A lower bound from overlapping impurity models for a 12-site piece of the triangular lattice in the attractive Hubbard model

The sites, with one orbital each, lie on a triangular grid:

               1
         2   3   4
       5   6   7   8   9
10  11              12

The 18 nearest-neighbour bonds are 2–3–4, 5–6–7–8–9, 10–11, 1–3, 1–4, 2–5, 2–6, 3–6, 3–7, 4–7, 4–8, 5–11, 8–12 and 9–12. The Hamiltonian is H = −t Σ hᵢⱼ + Σ εᵢnᵢ + U Σ nᵢ↑nᵢ↓, where hᵢⱼ = Σσ (c†ᵢσ cⱼσ + h.c.) hops along a bond. Here t = −1 and U = −2, so energies are in units of |t|. The site energy εᵢ is 3 on site 6, and 0 elsewhere.

We bound E₀, the lowest energy of this finite lattice model with 11 electrons, by writing H as small impurity models plus free electrons.

Bounds are rounded outwards (lower ones down, upper ones up, after a tiny safety margin that can shift even round values). Gaps and their percentages come from the printed numbers.

The one-electron levels are −2.066, −1.668, −1.565, −1.045, −1, −0.392, −0.035, 0.477, 1.308, 1.694, 2.680 and 4.611, so 11 free electrons leave an open shell, with one in the orbital at −0.392. The best determinant found gives −20.715 and a Lanczos vector of spin 1/2 over 731,808 determinants gives E₀ ≤ −21.289. The difference, 0.574, serves as the correlation energy.

Let P be the spin-summed density matrix of free electrons at a temperature τ. For τ = 0.5, the best of seven tried for single sites, the chemical potential is −0.35 and the occupations, each rounded from its full value, are 1.94, 1.87, 1.84, 1.60, 1.57, 1.05, 0.70, 0.32, 0.07, 0.03 and under 0.01 (×2). In P, site i is tied to just one other orbital, its bath fᵢ ∝ Σ Pᵢⱼcⱼ over j ≠ i. Since −2n↑n↓ = −(n − 1)² − (n − 1), we take from H, for each site, the two-orbital piece −(nᵢ − 1)² − vΣσ(c†ᵢσfᵢσ + h.c.) + a(nᵢ − 1) + b(Σσ f†ᵢσfᵢσ − 1), with fᵢ normalized. What remains has no interaction, and the lowest energies of all the parts add up to a lower bound, although the fᵢ overlap. A piece's lowest energy is taken over all electron numbers. Below, fᵢ is row i of 100P, rounded and without its smallest entries, for the first of the equivalent sites; v, a and b are tuned; and the slack is the piece's mean in the symmetry-averaged trial state less its bound.

sites | fᵢ ∝ | v | a | b | energy ≥ | slack
1 | −47c₃ − 45c₄ + 19c₇ + 14c₈ + 9c₆ | 0.4 | 0.26 | 0.19 | −1.4518 | 0.101
2 | −47c₅ − 43c₃ + 15c₇ − 10c₆ + 8c₁₀ + 6c₄ + 6c₈ − 4c₉ + 4c₁₁ − 4c₁₂ | 0.34 | 0.19 | 0.16 | −1.3501 | 0.193
3 | −47c₁ − 43c₂ − 36c₄ − 27c₇ − 14c₆ + 9c₅ + 9c₈ + 6c₁₁ + 4c₉ + 4c₁₂ − 3c₁₀ | 0.47 | −0.03 | 0.04 | −1.5711 | 0.156
4 | −45c₁ − 43c₇ − 39c₈ − 36c₃ + 17c₆ + 9c₉ + 9c₁₂ + 6c₂ − 4c₁₁ | 0.59 | 0.03 | 0.2 | −1.8066 | 0.085
5 | −54c₁₁ − 47c₂ − 17c₆ + 12c₇ + 9c₃ + 8c₁₀ − 4c₈ | 0.47 | 0.07 | 0.04 | −1.5659 | 0.183
6 | −25c₇ + 17c₄ − 17c₅ − 14c₃ − 10c₂ + 9c₁ + 9c₁₁ + 7c₈ | 0.21 | 0.41 | 0.03 | −1.4459 | 0.016
7 | −44c₈ − 43c₄ − 27c₃ − 25c₆ + 19c₁ + 15c₂ + 12c₅ + 11c₉ + 11c₁₂ − 3c₁₀ | 0.37 | −0.08 | −0.06 | −1.3939 | 0.104
8 | −44c₇ − 43c₉ − 43c₁₂ − 39c₄ + 14c₁ + 9c₃ + 7c₆ + 6c₂ − 4c₅ | 0.64 | −0.06 | 0.04 | −1.8820 | 0.074
9, 12 | −57c₁₂ − 43c₈ + 11c₇ + 9c₄ − 4c₂ + 4c₃ | 0.47 | 0.07 | 0.13 | −1.5694 | 0.049
10 | −62c₁₁ + 8c₂ + 8c₅ − 3c₃ − 3c₇ | 0.39 | 0.28 | 0.17 | −1.4501 | 0.124
11 | −62c₁₀ − 54c₅ + 9c₆ + 6c₃ + 4c₂ − 4c₄ | 0.59 | 0.14 | 0.15 | −1.7817 | 0.089

The 12 pieces add up to at least −18.8379. H's one-body matrix less theirs has eigenvalues e = −1.1758, −0.7966, −0.6726, −0.4500, −0.4202, −0.4160, −0.4154, −0.3811, 0.0026, 0.1893, 1.2271 and 3.7388, and the remainder is Σ e(n − 1) over those orbitals, plus Σεᵢ + (U/2)(11 − 12) = 4. With 11 electrons Σ e(n − 1) is at least −7.877, so E₀ ≥ 4 − 7.877 − 18.8379 = −22.7149. The 12 pieces' slacks add up to 1.223, which is 86% of the 1.4259 between this and the upper bound.

With P unrounded, τ sets how far the baths reach. A piece can also be a bond with its baths (orthogonalized to it and each other), any one-body terms and tuned shares of U. Each bound is found and verified in about 0.3 s for sites and 1.9 s for bonds, and gaps are shares of the correlation energy.

τ | neighbours' share of Σ Pᵢⱼ², i ≠ j | E₀ ≥ from 12 sites | gap | E₀ ≥ from 18 bonds | gap
0.1 | 85% | −22.998 | 298% | −22.086 | 139%
0.2 | 87% | −22.878 | 277% | −22.056 | 134%
0.3 | 89% | −22.774 | 259% | −22.032 | 129%
0.5 | 93% | −22.689 | 244% | −22.030 | 129%
0.7 | 95% | −22.697 | 245% | −22.044 | 132%
1 | 97% | −22.727 | 251% | −22.062 | 135%
2 | 99% | −22.819 | 267% | −22.142 | 149%

Without baths, the bounds and gaps are −26.080 (835%) for sites, −24.597 (576%) for bonds, −23.147 (324%) for triples and −22.573 (224%) for connected sets of four. At best, −22.030 ≤ E₀ ≤ −21.289. At other U, the best of those temperatures give:

U | best determinant | E₀ ≤ | τ | E₀ ≥ from sites | gap | τ | E₀ ≥ from bonds | gap
−0.5 | −16.4568 | −16.4969 | 0.1 | −16.8299 | 830% | 0.1 | −16.6227 | 314%
−1 | −17.850 | −18.006 | 0.2 | −18.697 | 443% | 0.2 | −18.314 | 197%
−4 | −27.343 | −28.772 | 1 | −31.330 | 179% | 1 | −30.298 | 107%
−8 | −44.948 | −46.311 | 2 | −50.447 | 303% | 2 | −49.182 | 211%